Closed-form bounds for a benzenoid C₃₃H₁₉ radical of eight rings in the Hubbard model

The molecule is C₃₃H₁₉, with the SMILES [CH]1C=CC=C2C=CC3=CC4=C5C(=CC6=C(C5=CC=C4)C4=C(C=CC5=CC=CC=C54)C=C6)C3=C12. Its 33 carbons, numbered in that order, have one π orbital each, and the 40 bonds are 1–2–…–19, 20–21–…–29, 30–31, 32–33, 1–33, 5–33, 8–32, 10–19, 11–16, 12–32, 14–31, 15–20, 20–29, 21–30 and 24–29. The Hamiltonian is H = −t Σ hᵢⱼ + U Σ nᵢ↑nᵢ↓, where hᵢⱼ = Σσ (c†ᵢσ cⱼσ + h.c.) hops along a bond. Here t = 1 and U = 2, so energies are in units of t.

We bracket E₀, the lowest energy of this finite lattice model with 33 π electrons, from the bond graph and its spectrum. Working figures are rounded, while bounds come from interval arithmetic.

Bounds are rounded outwards (lower ones down, upper ones up), and working figures to the nearest. Gaps and percentages come from the printed bounds.

The graph is bipartite, with the 17 atoms 1, 3, 5, 7, 9, 11, 13, 15, 17, 19, 21, 23, 25, 27, 29, 31 and 32 on one sublattice and 16 on the other, so by Lieb's theorem the ground state has spin 1/2. Its adjacency matrix A has one zero eigenvalue, and the others are ±x, where y = x² solves y¹⁶ − 40y¹⁵ + 719y¹⁴ − … + 7155 = 0. So x = 2.62545, 2.44433, 2.23553, 2.00855, 1.79572, 1.71785, 1.51733, 1.39019, 1.33222, 1.21462, 1.13688, 1.05783, 0.89033, 0.68104, 0.66199 and 0.57754. Dropping the repulsion gives E₀ ≥ −2Σx ≥ −46.575.

At half filling the repulsion equals Σ(nᵢ − 1)². Shared equally among each atom's bonds, it leaves 40 dimers, whose lowest states are singlets at w/2 − √(w²/4 + 4), with w the mean of 2/degree over the two ends.

degrees | bonds | w | energy ≥
2 and 2 | 11 | 1 | −1.5616
2 and 3 | 16 | 5/6 | −1.6263
3 and 3 | 13 | 2/3 | −1.6943

These add up to −65.2243, worse than dropping the repulsion. Give each atom all of its repulsion and half of each hop. Its d neighbours act as one orbital with hopping √d/2, so that star's lowest energy is 0.5 − √(0.25 + d). With 19 of degree 2 and 14 of degree 3, E₀ ≥ −19×1.0000 − 14×1.3028 = −37.2392.

Langer and Mattis's bound splits H − 16.5 by spin, into two copies of Tσ + 0.5Σsᵢ(nᵢσ − ½), where Tσ is one spin's hopping and sᵢ = 2nᵢ,−σ − 1 = ±1 is conserved. With s the diagonal matrix of those signs, each is at least −½tr√(A² + 0.25 − 0.5(As + sA)). Changing sign on one sublattice reverses only the last term, so by concavity it can be dropped:
E₀ ≥ 16.5 − tr√(A² + 0.25) ≈ 16.5 − 2(2.6726 + 2.4949 + 2.2908 + 2.0698 + 1.8640 + 1.7891 + 1.5976 + 1.4774 + 1.4230 + 1.3135 + 1.2420 + 1.1700 + 1.0211 + 0.8449 + 0.8296 + 0.7639) − 0.5 = −33.7284, and the certified bound is E₀ ≥ −33.729.

For upper bounds, let the two spins fill the negative levels of −A with opposite staggered potentials ±Δ. At Δ = 0.2, with ω = √(x² + Δ²), each eigenvalue ±x contributes −x²/ω to the hopping energy and Δ/ω to the total staggered moment.

x | eigenvalues | ω | x²/ω | Δ/ω
2.62545 | 2 | 2.63306 | 2.61786 | 0.07596
2.44433 | 2 | 2.45250 | 2.43619 | 0.08155
2.23553 | 2 | 2.24446 | 2.22664 | 0.08911
2.00855 | 2 | 2.01848 | 1.99867 | 0.09908
1.79572 | 2 | 1.80682 | 1.78469 | 0.11069
1.71785 | 2 | 1.72945 | 1.70633 | 0.11564
1.51733 | 2 | 1.53045 | 1.50432 | 0.13068
1.39019 | 2 | 1.40450 | 1.37603 | 0.14240
1.33222 | 2 | 1.34715 | 1.31746 | 0.14846
1.21462 | 2 | 1.23098 | 1.19848 | 0.16247
1.13688 | 2 | 1.15434 | 1.11968 | 0.17326
1.05783 | 2 | 1.07657 | 1.03942 | 0.18578
0.89033 | 2 | 0.91252 | 0.86868 | 0.21917
0.68104 | 2 | 0.70980 | 0.65345 | 0.28177
0.66199 | 2 | 0.69154 | 0.63370 | 0.28921
0.57754 | 2 | 0.61119 | 0.54574 | 0.32723
0.00000 | 1 | 0.20000 | 0.00000 | 1.00000

The hopping energy is −46.05468, and the moment per atom is m = 0.189846. Each atom's double occupancy is (1 − mᵢ²)/4, and uneven moments only lower the total, so this spin-density wave's repulsion is at most 16.5(1 − m²) ≈ 15.90532, and E₀ ≤ −30.149. A self-consistent unrestricted determinant reaches −30.210, with |n↑ − n↓| = 0.40 (9), 0.33 (13), 0.28 (19), 0.27 (17), 0.20 (32), 0.18 (18), 0.17 (7), 0.16 (6), 0.15 (15), 0.14 (10, 12, 31), 0.13 (8, 16, 30), 0.12 (1), 0.11 (3, 4, 11, 14, 23), 0.10 (2), 0.09 (5, 20, 21, 22, 33), 0.07 (25), 0.06 (26, 27, 28) and 0.05 (24, 29) on the atoms in brackets.

A product of singlets puts the six-electron ground state on the hexagons {1, 2, 3, 4, 5, 33}, {8, 9, 10, 11, 12, 32}, {14, 15, 20, 21, 30, 31} and {24, 25, 26, 27, 28, 29} (at most −5.4094 each) and the two-electron one on 6–7, 16–17, 18–19 and 22–23 (1 − √5 = −1.2361 each), and leaves one electron on atom 13. The other 12 bonds average to zero, so E₀ ≤ −26.581.

With the unrestricted determinant, −33.729 ≤ E₀ ≤ −30.210, a gap of 12% of that state's binding energy from separate atoms. Redoing the closed-form constructions at other U gives:

U | E₀ ≥ | ≤ spin-density wave | ≤ product of singlets | gap to the best of these
0.5 | −42.785 | −42.453 | −36.163 | 0.78%
1 | −39.402 | −38.332 | −32.650 | 2.8%
4 | −25.656 | −18.307 | −17.988 | 40%
8 | −16.720 | −9.758 | −10.080 | 66%
16 | −9.450 | −4.968 | −5.226 | 81%